Partition function of an Ising spin glass on a preferential-attachment graph

Spins σ = ±1 on sites a to m have H = −ΣJσσ′ over 22 bonds.
J = 1: af, ag, be, cd, cf, ck, de, ej, em, fm, gh
J = −1: ac, ah, bc, bd, ci, di, eg, fk, fl, gj, gl
Bound ln Z at kT = 2.

Bounds are rounded outwards (lower ones down, upper ones up), and the gaps between them come from the printed numbers.

As a trial state, keep only the tree af, bc, be, cd, di, ej, fk, fl, fm, gh, gj, gl. Correlations multiply along it, with t = tanh(1/2) = 0.4621, so the other bonds' J⟨σσ⟩ are: ac via flgjeb, −t⁷; ag via fl, t³; ah via flg, −t⁴; bd via c, t²; cf via bejgl, t⁶; ci via d, t²; ck via bejglf, −t⁷; de via cb, −t³; eg via j, t²; em via jglf, −t⁵. Gibbs–Bogoliubov adds (3t² − t⁴ − t⁵ + t⁶ − 2t⁷)/T to 13 ln 2 + 12 ln cosh(1/2), so ln Z ≥ 10.739. Retuning the tree's correlations gives 10.920, with cd moving most, to 0.81.

If a random tree contains each bond with probability ρ, then H is the mean of tree models with couplings J/ρ, and convexity bounds ln Z from above. With the two trees
af, ag, ah, bd, be, ci, ck, di, eg, fm, gj, gl
ac, ah, bc, cd, cf, de, di, ej, em, fk, fl, gh
equally likely, ln Z ≤ 13 ln 2 + 10 ln cosh(1) + 2 ln cosh(1/2) ≤ 13.589. Over all 35,114 spanning trees, ρ is the effective resistance: it runs from about 0.40 on cf to about 0.64 on fl. The unrounded values give 13.530.

Any n sites can hold Σρ ≤ n − 1, and within that limit the best ρ evens out |J|/ρ. The densest part is the whole graph, with Σ|J| = 22 for twelve tree bonds. So ln Z ≤ 13 ln 2 + 12 ln cosh(11/12) ≤ 13.473, whatever the signs.

Splitting Z by the relative signs of some spins merges them into one, which feels the sum of their fields. Each line bounds one branch's ln Z with its own best ρ, after any constant ΣJσσ′/T among the merged spins.
b = d: field 2e − i; −1/2 + 12 ln 2 + ln cosh(1) + 10 ln cosh(17/20) ≤ 11.4980
b = −d: field −2c + i; 1/2 + 12 ln 2 + 2 ln cosh(1) + 9 ln cosh(5/6) ≤ 12.5041
b = d = i: field −c + 2e; −1 + 11 ln 2 + ln cosh(1) + 9 ln cosh(8/9) ≤ 10.22552
b = d = −i: field c + 2e; 11 ln 2 + ln cosh(1) + 9 ln cosh(8/9) ≤ 11.22552
b = −d = i: field −3c; 1 + 11 ln 2 + ln cosh(3/2) + 9 ln cosh(5/6) ≤ 12.29881
b = −d = −i: field −c; 11 ln 2 + 9 ln cosh(5/6) + ln cosh(1/2) ≤ 10.56349
b = d = i = c: field −a + 2e + f + k; −3/2 + 10 ln 2 + ln cosh(1) + 8 ln cosh(15/16) ≤ 8.962
b = d = i = −c: field a + 2e − f − k; −1/2 + 10 ln 2 + ln cosh(1) + 8 ln cosh(15/16) ≤ 9.962
b = d = −i = c: field −a + 2e + f + k; 1/2 + 10 ln 2 + ln cosh(1) + 8 ln cosh(15/16) ≤ 10.962
b = d = −i = −c: field a + 2e − f − k; −1/2 + 10 ln 2 + ln cosh(1) + 8 ln cosh(15/16) ≤ 9.962
b = −d = i = c: field −a + f + k; −1/2 + 10 ln 2 + 9 ln cosh(5/6) ≤ 9.251
b = −d = i = −c: field a − f − k; 5/2 + 10 ln 2 + 9 ln cosh(5/6) ≤ 12.251
b = −d = −i = c: field −a + f + k; −1/2 + 10 ln 2 + 9 ln cosh(5/6) ≤ 9.251
b = −d = −i = −c: field a − f − k; 1/2 + 10 ln 2 + 9 ln cosh(5/6) ≤ 10.251
The table sums Z over these branches and those of further splits, giving each its own retuned tree for the lower bound. The spins are picked greedily for the upper bound, in an untimed search. Gaps are relative to ln Z − 13 ln 2, which by enumeration is 2.516.
spins merged | ln Z ≥ | ln Z ≤ | gap | time
bd | 11.084 | 12.816 | 69% | 0.1 s
bdi | 11.108 | 12.796 | 67% | 0.2 s
bdic | 11.114 | 12.811 | 67% | 0.4 s
bdicf | 11.274 | 12.190 | 36% | 0.6 s
bdicfg | 11.384 | 12.110 | 29% | 0.9 s
bdicfge | 11.463 | 11.808 | 14% | 1 s
bdicfgea | 11.526 | 11.527 | 0.040% | 0.2 s

Of seven rings of 3 bonds, acf, agh, bde and cfk are frustrated; of four rings of 4 bonds, bcde is frustrated. Enumeration gives the levels −14 (×12), −12 (×64), −10 (×120), −8 (×364), … and ln Z = 11.527. Bethe's choice ρ = 1 gives 11.653, which the bounds already show to be too high. At other temperatures, without branching, ln Z is bounded as follows.
T | tree ≥ | exact | reweighted ≤
8 | 9.11 | 9.18 | 9.33
4 | 9.44 | 9.68 | 10.23
1 | 16.50 | 17.18 | 23.00
1/2 | 30.13 | 30.58 | 44.71